From D towards DQG, one inequality at a time: triplet AsH, (6e, 5o)

The bond length is set to 1.54 Å. H is the Coulomb Hamiltonian of 6 electrons in the 5 natural orbitals of a ³A₂ CASSCF/def2-SVP solution, with 14 inner orbitals (7 a₁, 1 a₂, 3 b₁, 3 b₂) kept full. This finite model is defined by its integrals in double precision, and its lower bounds say nothing about the continuum.

Orbitals (C2v labels; main atomic weights):
1 (a₁): As 4sσ
2 (a₁): σ; As 4p 52%, H 1s 47%
3 (b₁), 4 (b₂): As 4pπ
5 (a₁): σ*; H 1s 46%, As 4p 44%

The determinant Φ with occupations |22110⟩ and unpaired spins up lies at −2234.4791 hartree. E is H's lowest triplet eigenvalue, in millihartree (mEh) from there, and −E will be called the correlation energy. Starting from the D lower bound, how much does each short violated inequality of type Q or G buy?

Energy bounds are rounded outwards (lower ones down, upper ones up). The gaps and percentages that follow come from the printed numbers, and are rounded up where marked ≤.

⟨H⟩ is linear in the one- and two-electron density matrices (the moments), so its minimum under conditions that every state obeys is a lower bound, here certified in interval arithmetic. The minimizing moments are called the optimum. With annihilators a, occupations n = a†a and their total N, ⟨B†B⟩ ≥ 0 for any linear combination B of monomials aa (D), a†a† (Q) or a†a (G). With S_z = S = 1, the sum rules are ⟨X(N↑ − 4)⟩ = ⟨X(N↓ − 2)⟩ = ⟨XS₊⟩ = 0 for X = 1 or a†a.

Full CI (12 ³A₂ functions) gives a state Ψ with the leading weights |22110⟩ 0.9785, |20112⟩ 0.0149, |12111⟩ 0.0034, |21111⟩ 0.0023, |02112⟩ 0.0007 and occupations 1.995, 1.968, 1.000, 1.000, 0.037. Ψ proves E ≤ −21.0562 and is numerically exact, so a lower bound's gap to that is its own slack. D gives E ≥ −1704.4, a gap of 7995% of the correlation energy, and DQG gives E ≥ −21.0563 (≤ 0.00048%, in 0.07 s). Each step below finds a few monomials that expose a violation in the last optimum, imposes the condition on all their combinations (a small block of its matrix), and minimizes again. Progress is given as a share of the way from D to DQG. Moments are uncertified, and those of the D optimum include the occupations 2.817, 2.941, 0.012, 0.012, 0.218.

Step 1. The optimum violates G on orbitals 1 [As 4sσ] and 2 [σ]. For B = a†₂↑a₁↑, B†B = n₁↑(1−n₂↑) = n₁↑ − n₁↑n₂↑ has the mean 0.016 in Ψ, but −3.664 in that optimum. Then E ≥ −1175.9, up by 528.5, and 31% of the way.

Step 2. The optimum violates G on orbitals 1 [As 4sσ] and 3 [As 4pπ]. For B = a†₁↑a₃↑, B†B = (1−n₁↑)n₃↑ = n₃↑ − n₁↑n₃↑ has the mean 0.002 in Ψ, but −1.093 in that optimum. Then E ≥ −1154.5, up by 21.4, and 33% of the way.

Step 3. The optimum violates G on orbitals 1 [As 4sσ] and 4 [As 4pπ]. For B = a†₁↑a₄↑, B†B = (1−n₁↑)n₄↑ = n₄↑ − n₁↑n₄↑ has the mean 0.002 in Ψ, but −1.934 in that optimum. Then E ≥ −1017.0, up by 137.5, and 41% of the way.

Step 4. The optimum violates Q on orbitals 1 [As 4sσ] and 2 [σ]. Take B₁ = a†₁↓a†₂↑ and B₂ = a†₂↑a†₂↓.
rounded mean of | Ψ | after step 3
B₁†B₁ = (1−n₁↓)(1−n₂↑) = 1 − n₁↓ − n₂↑ + n₁↓n₂↑ | 0.000 | 0.376
B₂†B₂ = (1−n₂↑)(1−n₂↓) = 1 − n₂↑ − n₂↓ + n₂↑n₂↓ | 0.015 | −0.258
B₁†B₂ = (1 − n₂↑)a†₂↓a₁↓ | 0.001 | 1.143
The last column's −0.258 for B₂ is already impossible, and the cross term makes it worse. For B = B₁ − B₂, ⟨B†B⟩ = 0.376 − 0.258 − 2×1.143 = −2.168, against 0.013 in Ψ. Then E ≥ −837.7, up by 179.3, and 51% of the way.

Step 5. The optimum violates G on orbitals 1 [As 4sσ] and 5 [σ*]. For B = a†₁↑a₅↑, B†B = (1−n₁↑)n₅↑ = n₅↑ − n₁↑n₅↑ has the mean 0.002 in Ψ, but −1.532 in that optimum. Then E ≥ −701.5, up by 136.2, and 60% of the way.

Step 6. The optimum violates G on orbitals 1 [As 4sσ] and 2 [σ]. Take B₁ = a†₁↓a₂↓ and B₂ = a†₂↑a₁↑.
rounded mean of | Ψ | after step 5
B₁†B₁ = (1−n₁↓)n₂↓ = n₂↓ − n₁↓n₂↓ | 0.003 | 0.014
B₂†B₂ = n₁↑(1−n₂↑) = n₁↑ − n₁↑n₂↑ | 0.016 | 0.000
B₁†B₂ = a†₂↓a₁↓a†₂↑a₁↑ = a†₂↑a†₂↓a₁↓a₁↑ | 0.003 | −0.906
In the last column B₂ has a mean square of about zero, which by Cauchy–Schwarz leaves no room for such a cross term. For B = B₁ + B₂, ⟨B†B⟩ = 0.014 + 0.000 − 2×0.906 = −1.798, against 0.025 in Ψ. Then E ≥ −681.2, up by 20.3, and 61% of the way.

Step 7. The optimum violates G on orbitals 1 [As 4sσ] and 3 [As 4pπ]. Take B₁ = a†₃↑a₁↑ and B₂ = a†₁↓a₃↓.
rounded mean of | Ψ | after step 6
B₁†B₁ = n₁↑(1−n₃↑) = n₁↑ − n₁↑n₃↑ | 0.001 | 0.134
B₂†B₂ = (1−n₁↓)n₃↓ = n₃↓ − n₁↓n₃↓ | 0.001 | 0.026
B₁†B₂ = a†₁↑a₃↑a†₁↓a₃↓ = a†₁↑a†₁↓a₃↓a₃↑ | 0.000 | −0.963
In the last column the cross term's size exceeds the Cauchy–Schwarz limit √(0.134×0.026) = 0.059. For B = B₁ + B₂, ⟨B†B⟩ = 0.134 + 0.026 − 2×0.963 = −1.766, against 0.002 in Ψ. Then E ≥ −632.4, up by 48.8, and 64% of the way.

Step 8. The optimum violates G on orbitals 1 [As 4sσ] and 4 [As 4pπ]. Take B₁ = a†₁↓a₄↓ and B₂ = a†₄↑a₁↑.
rounded mean of | Ψ | after step 7
B₁†B₁ = (1−n₁↓)n₄↓ = n₄↓ − n₁↓n₄↓ | 0.001 | 0.043
B₂†B₂ = n₁↑(1−n₄↑) = n₁↑ − n₁↑n₄↑ | 0.001 | −0.382
B₁†B₂ = a†₄↓a₁↓a†₄↑a₁↑ = a†₄↑a†₄↓a₁↓a₁↑ | 0.000 | −1.217
The last column's −0.382 for B₂ is already impossible, and the cross term makes it worse. For B = B₁ + B₂, ⟨B†B⟩ = 0.043 − 0.382 − 2×1.217 = −2.773, against 0.002 in Ψ. Then E ≥ −551.3, up by 81.1, and 69% of the way.

Step 9. The optimum violates G on orbitals 1 [As 4sσ], 2 [σ] and 5 [σ*]. Take B₁ = a†₂↑a₁↓ and B₂ = a†₅↑a₁↓.
rounded mean of | Ψ | after step 8
B₁†B₁ = n₁↓(1−n₂↑) = n₁↓ − n₁↓n₂↑ | 0.015 | −0.340
B₂†B₂ = n₁↓(1−n₅↑) = n₁↓ − n₁↓n₅↑ | 0.979 | −0.372
B₁†B₂ = −n₁↓a†₅↑a₂↑ | 0.027 | −0.990
The last column's −0.372 for B₂ is already impossible, and the cross term makes it worse. For B = B₁ + B₂, ⟨B†B⟩ = −0.340 − 0.372 − 2×0.990 = −2.692, against 1.048 in Ψ. Then E ≥ −487.9, up by 63.4, and 72% of the way.

Step 10. The optimum violates G on orbitals 1 [As 4sσ], 2 [σ] and 5 [σ*]. Take B₁ = a†₂↑a₁↑ and B₂ = a†₂↑a₅↑.
rounded mean of | Ψ | after step 9
B₁†B₁ = n₁↑(1−n₂↑) = n₁↑ − n₁↑n₂↑ | 0.016 | 0.000
B₂†B₂ = (1−n₂↑)n₅↑ = n₅↑ − n₂↑n₅↑ | 0.016 | −0.195
B₁†B₂ = (1 − n₂↑)a†₁↑a₅↑ | 0.000 | −0.748
The last column's −0.195 for B₂ is already impossible, and the cross term makes it worse. For B = B₁ + B₂, ⟨B†B⟩ = 0.000 − 0.195 − 2×0.748 = −1.691, against 0.032 in Ψ. Then E ≥ −417.6, up by 70.3, and 76% of the way.

Some later steps, taken in the same way:
step | type | the block's lowest eigenvalue | E ≥ | of the way | gap over −E
15 | G | −0.55 | −270.3 | 85% | 1184%
20 | G | −0.31 | −236.2 | 87% | 1022%
30 | Q | −0.14 | −119.0 | 94% | 465%
40 | Q | −0.13 | −84.1 | 96% | 299%

At step 10, withdrawing the block of step 1, 2, 3, 4, 5, 6, 7, 8, 9 or 10 would cost under 0.1, 152.3, 152.3, 204.3, 216.1, 20.8, 152.5, 152.5, 44.8 or 70.3 mEh. After step 40, the whole matrices still have an eigenvalue of −0.23 in Q and −0.34 in G.